Bose–Hubbard model on the cross-linked ladder at filling 3

Each site of the infinite cross-linked ladder (two legs, with both diagonals in every square) holds any number of bosons, n = b†b. A site has 2 leg bonds, 1 rung bond and 2 diagonal bonds.
H = −Σ_leg K_ij − Σ_rung K_ij − ½ Σ_diagonal K_ij + Σ u_i, with K_ij = b_i†b_j + h.c. and u = 50n(n − 1).
Bound e, the lowest energy per site at mean density ⟨n⟩ = 3.

Bounds and percentage ranges are rounded outwards (lower ends down, upper ends up). Gaps and other percentages come from the printed numbers.

Anderson's bound writes H as a sum of overlapping cluster Hamiltonians h, each at least its lowest level. A chemical potential handles the density: replacing u by v = u − 210n shifts e by −630. Each h conserves N = Σ n, so small N can be diagonalized (levels at or near the minimum are rounded down, to certified floors). For the tail of large N, h is bounded by a sum of one-site floors, since ±K_ij ≤ n_i + n_j.
A leg bond has h = −K₁₂ + ¼(v₁ + v₂). On |3, 3⟩, |4, 2⟩, |5, 1⟩, |6, 0⟩ (symmetrized) it is [−165, −2√6, 0, 0; −2√6, −140, −√10, 0; 0, −√10, −65, −√6; 0, 0, −√6, 60]. For N = 0…6 the lowest levels are 0, −53.5, −105.159, −134.558, −160.472, −165.651, −165.9292. For whole n the floor is 12.5n² − 66n ≥ 20n − 145.5 on each end, so h ≥ 20N − 291, which is at least −151 from N = 7 on.
A rung bond has the same h as a leg bond.
A diagonal bond has 1/2 times the h of a leg bond.
So e ≥ 630 − 165.9292 + 1/2 × (−165.9292) − 82.9646 ≥ 298.141.

For the star of bonds around a site, let h be 0.86u − 213n at the centre, plus the mean of 0.08u − 21n − K over its 2 leg neighbours, plus 0.04u − 10n − 0.5K for its rung neighbour, plus the mean of 0.02u − 5n − 0.5K over its 2 diagonal neighbours. For N = 0…21 the lowest levels are 0, −213.004, −340.015, −381.083, −391.669, −402.166, −412.198, −418.836, −425.301, −431.315, −434.042, −436.612, −439.112, −441.502, −443.489, −445.028, −446.499, −447.055, −447.5279, −447.118, −446.589, −445.473, and none is below −444.132 from there to N = 27. For whole n the floor is 43n² − 258n ≥ 3n − 396 on the centre, 2n² − 13n ≥ 3n − 32 on each of 2 tips, 2n² − 12.5n ≥ 3n − 30 on one tip and 0.5n² − 3.25n ≥ 3n − 19.5 on each of 2 tips, so h ≥ 3N − 529, which is at least −445 from N = 28 on. The stars add up to H with u replaced by u − 249n, so e ≥ 747 − 447.5279 ≥ 299.472.

Trial states bound e from above. The best Gutzwiller product of one-site states that was found has n = 3. On-site energy 300 and hopping 0 give e ≤ 300.000. Products of clusters of 2 sites, holding all the rung bonds, give 299.881. A pair gas starts from n = 3 everywhere, with energy 300. Exciting a bond to (|4, 2⟩ + |2, 4⟩)/√2 costs Δ = 100, with matrix element τ = 2√6, 2√6 and √6 on leg, rung and diagonal bonds. Let ψ be the square root of a distribution that excites disjoint bonds with weight y² each, y = 0.048, 0.048 and 0.024. As ψ ≥ 0 and no off-diagonal element of H is positive, other hops can be dropped, and a bond that is excited with probability w adds at most w(Δ − 2τ/y). The monomer–dimer recursion gives w ≥ 0.0022726, 0.0022726 and 0.00056719. With 1, 1/2 and 1 bonds per site that adds at most −0.4140, so e ≤ 299.586. Matrix-product states of bond dimension 2, 4, 8 and 12 give 299.795, 299.559, 299.525 and 299.523.

In the table, a cluster's bonds first have equal weights within a class, each with its share of its ends. Then each u, n and bond gets its own weight. The chemical potential is optimized for every entry. Sectors up to the listed N are certified one by one, on symmetric states, which hold the lowest level by Perron–Frobenius. A star's rim is the bonds among its tips. A 4-clique is four mutually bonded sites, and also counts as two triangles on one bond. Gaps from the reweighted bounds to 299.523 are relative to T = 1.02, the size of the hopping energy in the matrix-product state.
clusters | sites | N ≤ | states in the largest sector | e ≥ (equal) | e ≥ (reweighted) | gap | seconds
bonds | 2, 2, 2 | 24 | 13 | 298.141 | 298.141 | 135% | 0.2
triangles | 3 | 12 | 91 | 298.871 | 298.915 | 60% | 0.3
4-cliques | 4 | 16 | 249 | 299.169 | 299.169 | 35% | 0.2
two triangles on one bond | 4, 4, 4 | 16 | 525 | 299.148 | 299.214 | 30% | 2
stars | 6 | 28 | 69224 | 299.296 | 299.474 | 4.8% | 250
stars with their rims | 6 | 23 | 24752 | 299.379 | 299.478 | 4.4% | 17

Once averaged over the lattice's symmetries, a state has the same ⟨n⟩, ⟨u⟩ and ⟨K⟩ throughout each class, and reweighting exploits that. The optimum of the equally weighted stars with their rims has these uncertified averages:
part | averages | its best share of the class's u or K
α: 2 sites of degree 5 | ⟨n⟩ = 3.00, ⟨u⟩ = 300.41 | 0.89
β: 4 sites of degree 3 | ⟨n⟩ = 3.00, ⟨u⟩ = 300.83 | 0.11
4 leg bonds α–β | ⟨K⟩ = 0.75 | 1.00
1 rung bond α–α | ⟨K⟩ = 0.55 | 0.97
4 diagonal bonds α–β | ⟨K⟩ = 0.50 | 1.00
2 rung bonds β–β | ⟨K⟩ = 0.72 | 0.03
After reweighting, ⟨u⟩ = 300.65 on sites, ⟨K⟩ = 0.64 on leg bonds, ⟨K⟩ = 0.62 on rung bonds and ⟨K⟩ = 0.44 on diagonal bonds. Leaving the weights of n, of u or of the bonds unoptimized gives 299.390, 299.385 or 299.392. With all weights free, also making equivalent sites agree on every P(n) up to n = 6 adds nothing visible. At the reweighted optimum (299.478) the 6-site cluster has N = 18, and P(n) ≈ <0.001, <0.001, 0.007, 0.987, 0.006, <0.001, … on a site of degree 5, against <0.001, <0.001, 0.006, 0.989, 0.005, <0.001, … in the matrix-product state. Thus 299.478 ≤ e ≤ 299.523, and the Gutzwiller bound is too high by 46% to 52% of T.

With the hopping scaled by s, using reweighted two triangles on one bond:
s | e ≥ | Gutzwiller e ≤ | its largest |⟨b⟩|
1/4 | 299.956 | 300.000 | 0
1/2 | 299.819 | 300.000 | 0
3/4 | 299.576 | 300.000 | 0
5/4 | 298.720 | 300.000 | 0
3/2 | 298.083 | 300.000 | 0
2 | 296.358 | 299.832 | 0.62
As e is concave in s, the true hopping energy at s = 1 is at least (298.083 − 299.523)/0.5 = −2.88 and at most (299.523 − 299.819)/0.5 = −0.592.